Rotational levels of ⁸⁹Y³⁵Cl up to J = 80

For the ¹Σ⁺ state of ⁸⁹Y³⁵Cl, let ρ = r/(2.411 Å) > 0 be the scaled bond length and z = 1 − 1/ρ. At rotational quantum number J, in cm⁻¹,

H_J = 0.1156(−d²/dρ² + J(J + 1)/ρ²) + V, V = 303200z² − 362000z³ − 379000z⁴ + 54000z⁵ + 22000000z⁶.

The constant B = 0.1156 belongs to the reduced mass 25.097 u. V was fitted to CCSD(T)/def2-TZVPP energies from 2.18 to 2.71 Å (rms error 1 cm⁻¹ about its unrounded minimum) and made to keep a single well outside that range; the rounded numbers define H_J.

Bound the lowest eigenvalue E(J) for J ≤ 80, and the rotational constant B₀ = 0.1156⟨1/ρ²⟩ of the J = 0 state. All claims are about this model, not about experiment.

Bounds, including the coefficients of linear ones, the range of B₀'s percentage change and any figure marked "at least", are rounded outwards (lower ones down, upper ones up). Gaps and percentages come from the printed numbers.

By Sturm's theorem V ≥ 249100z² for all z < 1. The right side is Kratzer's potential, 249100/ρ² − 498200/ρ + 249100. Its 1/ρ² term joins the centrifugal one, leaving a Coulomb problem at any J. With g = 249100/0.1156 = 2154844.29 and n = ½ + √(g + (J + ½)²),

E(J) ≥ 249100·(1 − g/n²).

At J = 0, n = 1468.438875 and E ≥ 169.6; at J = 80, n = 1470.644394 and E ≥ 915.7. The curve 250000(z − 0.0004)² − 1, also under V and with its own g = 2162629.76, gives a lower bound β on the next level when n is raised by 1.

Trial functions ρ^p exp(−bρ) have rational moments. For J = 0 take p = 1616.9 and b = 1615, so that (3233.8 − k)⟨zᵏ⁺¹⟩ = (3.8 − 2k)⟨zᵏ⟩ + k⟨zᵏ⁻¹⟩ and ⟨z⟩ = 0.00118, ⟨z²⟩ = 0.000309984, ⟨z³⟩ = 7.080×10⁻⁷, ⟨z⁴⟩ = 2.874×10⁻⁷, ⟨z⁵⟩ = 5.03×10⁻¹⁰ and ⟨z⁶⟩ = 4.44×10⁻¹⁰. The kinetic energy is 0.1156·1615²/3232.8 = 93.2662 and ⟨V⟩ = 93.9870 − 0.2563 − 0.1089 + 3×10⁻⁵ + 0.0098. The sum ε, rounded up below, is an upper bound, and with the variance σ² Temple's lower bound is ε − σ²/(β − ε).

J | Kratzer's bound | p | b | ε | σ² | β | Temple's bound
0 | 169.6 | 1616.9 | 1615 | 186.898 | 23.3 | 507.8 | 186.825
20 | 218.1 | 1617.16 | 1615 | 235.344 | 23.2 | 556.1 | 235.270
40 | 358.8 | 1615.9 | 1613 | 375.978 | 23.3 | 696.5 | 375.904
60 | 591.5 | 1614.15 | 1610 | 608.542 | 23.4 | 928.5 | 608.468
80 | 915.7 | 1611.9 | 1606 | 932.607 | 23.5 | 1251.8 | 932.532

At J = 80 the gap between the bounds, relative to the rotational energy 745.7, is 2.3% with Kratzer's curve (200 ms) and 0.010% with Temple's (60 ms, given β). Mixing in the powers ρ^(p−2) to ρ^(p+2) gives [932.584952, 932.584971], or 2.5×10⁻⁶% (4 ms, given β, p and b), and with ρ^(p−4) to ρ^(p+4) the gap is 1.3×10⁻⁷% (6 ms). Those nine functions give 186.877058 ≤ E(0) ≤ 186.877059, 235.322462 ≤ E(20) ≤ 235.322463, 375.956434 ≤ E(40) ≤ 375.956435, 608.520189 ≤ E(60) ≤ 608.520190 and 932.584967 ≤ E(80) ≤ 932.584968.

H_J is linear in λ = J(J + 1), so E is a minimum of linear functions and concave in λ. It lies above the chord from λ = 0 to 6480, and below the line given by the J = 0 trial function, whose ⟨1/ρ²⟩ is 3230²/(3233.8·3232.8). For all 81 values of J at once,

186.877 + 0.115078λ ≤ E(J) ≤ 186.898 + 0.115365λ.

At J = 40 (λ = 1640) this reads 375.60492 ≤ E ≤ 376.0966. The chord loses 0.35 there, against 17 for Kratzer's curve.

B₀ is the slope at λ = 0, so it lies between the slopes of the chords on either side. The operator is just as well defined for the unphysical λ = ±¼. Thirteen functions give E ≥ 186.8482174327 at λ = −¼, E ≤ 186.8770586234 at 0 and E ≥ 186.9058998084 at ¼, so 0.115364740 ≤ B₀ ≤ 0.115364763. Zero-point motion thus changes the rotational constant of ⁸⁹Y³⁵Cl by −0.2036% to −0.2034%. Dunham's first-order estimate, with ω = 2√(0.1156·303200) and a₁ = −362000/303200 − 2, is B + 3B²(1 + a₁)/ω = 0.115365098, too high by at least 3.3×10⁻⁷.

Concavity also makes the rigid rotor E(0) + B₀λ an upper bound. Its certified excess, beside the usual centrifugal estimate (0.1156²/303200)λ², is:

J | excess | estimate
20 | [0.007785, 0.007798] | 0.0077747
40 | [0.118796, 0.118837] | 0.118543
60 | [0.591816, 0.591903] | 0.59040
80 | [1.85560, 1.85576] | 1.85070

At J = 80 the estimate is too low by at least 0.0048.

Gaps and ratios use the printed bounds unless stated. Intermediate decimals and uncertified values are each rounded from full precision.